Casimir bounds for spins 1/2 on a tube of 3 stacked squares

All 12 sites have spin s = 1/2. H = Σ J Sᵢ·Sⱼ over 20 bonds:
J = 2 on 1–2, 1–4, 1–5, 2–3, 2–6, 3–4, 3–7, 4–8, 5–9, 6–10, 7–11, 8–12, 9–10, 9–12, 10–11, 11–12
J = 1 on 5–6, 5–8, 6–7, 7–8
Bound E₀, the lowest of its 4096 energies, by splitting H into solvable pieces.

Bounds, including those in the coupled state's steps, are rounded outwards (lower ones down, upper ones up). Gaps, the slack and its shares come from the printed numbers.

If H is a sum of pieces, E₀ is at least the sum of their lowest eigenvalues. S(A) sums the spins on the sites A, so S(A)² = Σ s(s+1) + 2Σ Sᵢ·Sⱼ. Two such spins of sizes a and b, coupled to c (written a ⊗ b → c), have S(A)·S(B) = [c(c+1) − a(a+1) − b(b+1)]/2. Images are under the 16 symmetries generated by (2 4)(6 8)(10 12), (1 2)(3 4)(5 6)(7 8)(9 10)(11 12) and (1 9)(2 10)(3 11)(4 12).

Minimizing each bond, E₀ ≥ −16×2×(1/2)×(1/2 + 1) − 4×(1/2)×(1/2 + 1) = −27. That would need S₅·S(1,6,8,9) = −4×0.75 = −3, below its minimum −1.5.

A star is a site with some of its neighbours. A linear program shares the couplings among stars:
  S₁·S(2,4,5) ≥ −(1/2)×(3/2 + 1) = −1.25 [8 images]
  0.5 S₅·S(1,6,9) ≥ −0.5×(1/2)×(3/2 + 1) = −0.625 [8 images]
Pairs in several pieces get their full J: 2×1 = 2 on 1–2; 1 + 2×0.5 = 2 on 1–5; 2×0.5 = 1 on 5–6 (and pairs equivalent by symmetry). So E₀ ≥ −8×1.25 − 8×0.625 = −15. Bicliques such as S(1,3)·S(2,4) gain nothing.

Any state's mean energy bounds E₀ from above. A collinear state with 2, 4, 5, 7, 10, 12 down satisfies every bond and gives −16×0.5 − 4×0.25 = −9. In a coupled state Sᵢ acts as gᵢS(A) (projection theorem), with g = 1 at first. Joining A to B adds the energy K times the product S(A)·S(B), where K = Σ J gᵢgⱼ over the bonds between them:
  Align S(1,3,6) to 3/2: g = 1/3.
  Align S(7,10,12) to 3/2: g = 1/3.
  S(7,10,12) with S₁₁, 3/2 ⊗ 1/2 → 1: product (2 − 3.75 − 0.75)/2 = −1.25, K = 3×2×(1/3) = 2, energy −2.5; g scales by (3.75 − 1.25)/2 = 5/4 and −1/4.
  S₅ with S(7,10,11,12), 1/2 ⊗ 1 → 3/2: product (3.75 − 0.75 − 2)/2 = 0.5, K = 0, energy 0; g scales by (0.75 + 0.5)/3.75 = 1/3 and 2/3.
  S(5,7,10,11,12) with S₉, 3/2 ⊗ 1/2 → 1: product (2 − 3.75 − 0.75)/2 = −1.25, K = 2×(1/3) + 2×2×(5/18) = 16/9, energy −20/9; g scales by (3.75 − 1.25)/2 = 5/4 and −1/4.
  S₄ with S(5,7,9,10,11,12), 1/2 ⊗ 1 → 3/2: product (3.75 − 0.75 − 2)/2 = 0.5, K = 0, energy 0; g scales by (0.75 + 0.5)/3.75 = 1/3 and 2/3.
  S(1,3,6) with S₂, 3/2 ⊗ 1/2 → 1: product (2 − 3.75 − 0.75)/2 = −1.25, K = 3×2×(1/3) = 2, energy −2.5; g scales by (3.75 − 1.25)/2 = 5/4 and −1/4.
  S(4,5,7,9,10,11,12) with S₈, 3/2 ⊗ 1/2 → 1: product (2 − 3.75 − 0.75)/2 = −1.25, K = 2×(1/3) + 1×(5/18) + 1×(25/108) + 2×(25/108) = 59/36, energy −295/144; g scales by (3.75 − 1.25)/2 = 5/4 and −1/4.
  S(1,2,3,6) with S(4,5,7…12), 1 ⊗ 1 → 0: product (0 − 2 − 2)/2 = −2, K = 2×2×(5/12)×(5/12) + 2×(25/72)×(5/12) + 2×2×(125/432)×(5/12) + 1×(25/72)×(5/12) + 1×(125/432)×(5/12) = 8975/5184, energy < −3.4625.
So E₀ ≤ −2×2.5 − 20/9 − 295/144 − 3.4625 < −12.733, with S = 0.

method | certified E₀ | relative gap to −13.749
20 bonds | ≥ −27.000 | 96.4%
+ 76 stars | ≥ −15.000 | 9.1%
+ 11 bicliques | ≥ −15.000 | 9.1%
+ mixtures of S(A)², S(B)², S(A)·S(B) on pairs, ≤ 6 connected sites, stars or bicliques (<0.1 s) | ≥ −15.000 | 9.1%
SDP, ⟨O†O⟩ ≥ 0 for O linear in the spins (10 moments, <0.1 s) | ≥ −27.001 | 96.4%
SDP, O quadratic (140 moments, 0.2 s) | ≥ −13.868 | 0.87%
collinear | ≤ −9.000 | 35%
coupled | ≤ −12.733 | 7.4%
diagonalization (blocks ≤ 297, <0.1 s) | −13.750 to −13.749 | 0

Uncertified ⟨Sᵢ·Sⱼ⟩, averaged over images, in the ground state (coupled state in brackets): −0.390 (−0.382) on 1–2, −0.395 (−0.341) on 1–5, −0.298 (−0.292) on 5–6. The last split's slack, −13.749 + 15 = 1.251, divides among its pieces by how far their means in that state (from unrounded correlations) exceed their minima:
piece | mean | minimum | share with images
0.5 S₅·S(1,6,9) | −0.544 | −0.625 | 52%
S₁·S(2,4,5) | −1.1744 | −1.25 | 48%

Diagonalization finds S = 0 for the ground state. It puts other total spins, led by 1, above −12.577, so at least 1.172 higher.